A waveguide of width 4 with one bulge

x | 0 | 4 | 10 | 13 | 17
ceiling | 4 | 3 | 6 | 7 | 4
floor | 0 | 0 | 0 | 0 | 0

Two hard walls run straight between these heights, and level beyond them. Bound the eigenvalues λₙ of −∇² below the continuum.

Bounds are rounded outwards (lower ones down, upper ones up), and all levels with the potential V are rounded down. Gaps and percentages come from the printed numbers.

The continuum's edge is π²/16 = 0.6168503. A cross-section of width w costs at least V = π²/w², so the lowest level of −f″ + Vf is a lower bound. Trial states f(x) times the local transverse ground state instead see W = V + (π²(a² + ab + b²)/3 + (a − b)²/4)/w², where a and b are the floor's and ceiling's slopes. So every level of −f″ + Wf is an upper bound (Born–Huang).

x | w | a, b | Ww²
0 to 4 | 4 to 3 | 0, −1/4 | 49π²/48 + 1/64 = 10.09
4 to 10 | 3 to 6 | 0, 1/2 | 13π²/12 + 1/16 = 10.75
10 to 13 | 6 to 7 | 0, 1/3 | 28π²/27 + 1/36 = 10.26
13 to 17 | 7 to 4 | 0, −3/4 | 19π²/16 + 9/64 = 11.86

At the energy edge − κ², the solution that decays on the left starts with f′/f = κ. By Sturm, a level lies lower exactly if f has a node or ends with f′/f < −κ. In unit steps, integrate with each step's least V at κ = 0.56, and with its largest W at κ = 0.48. The integration carries unrounded values.

to x | w there | least V | f′/f | largest W | f′/f
1 | 15/4 | 0.617 | 0.560 | 0.718 | 0.543
2 | 7/2 | 0.702 | 0.610 | 0.824 | 0.628
3 | 13/4 | 0.806 | 0.684 | 0.955 | 0.724
4 | 3 | 0.934 | 0.770 | 1.121 | 0.832
5 | 7/2 | 0.806 | 0.723 | 1.195 | 0.888
6 | 4 | 0.617 | 0.609 | 0.878 | 0.743
7 | 9/2 | 0.487 | 0.497 | 0.672 | 0.598
8 | 5 | 0.395 | 0.395 | 0.531 | 0.469
9 | 11/2 | 0.326 | 0.300 | 0.430 | 0.350
10 | 6 | 0.274 | 0.208 | 0.356 | 0.235
11 | 19/3 | 0.246 | 0.123 | 0.285 | 0.105
12 | 20/3 | 0.222 | 0.035 | 0.256 | −0.028
13 | 7 | 0.201 | −0.068 | 0.231 | −0.199
14 | 25/4 | 0.201 | −0.186 | 0.304 | −0.357
15 | 11/2 | 0.253 | −0.293 | 0.392 | −0.545
16 | 19/4 | 0.326 | −0.380 | 0.526 | −0.860
17 | 4 | 0.437 | −0.396 | 0.741 | −2.366

The first ends above −0.56 with no node, so no level is below 0.3032. The second ends below −0.48, so λ₁ ≤ 0.3865. These and finer steps give these levels, where with V only the first is a bound:

step | levels with V | with W
1 | 0.3059, 0.5057 | 0.3823
1/4 | 0.3211, 0.5321 | 0.3604, 0.5938
1/32 | 0.3260, 0.5404 | 0.3547, 0.5848

Cutting off a lead 1.5 widths down with a Robin wall of coefficient κ leaves a tail that costs at least its threshold minus κ². So λₙ is at least the smaller of that and the cut region's n-th level, which finite elements bound by Lehmann–Goerisch. The same functions, with tails that decay at the rate κ, give upper bounds. Binding is the edge minus the upper bound.

n | κ | lower | upper | binding/edge | gap/binding
1 | 0.5202 | 0.346179 | 0.346180 | 43.9% | 0.00037%
2 | 0.2118 | 0.571937 | 0.571940 | 7.28% | 0.0067%

Neumann cuts at x = 0 and 17 leave level 3 at or above 0.7631, so exactly two levels lie below the edge. Of the binding energies of the first two, in steps of 1/32, V gives 107% and 170%, and W gives 97% and 71%.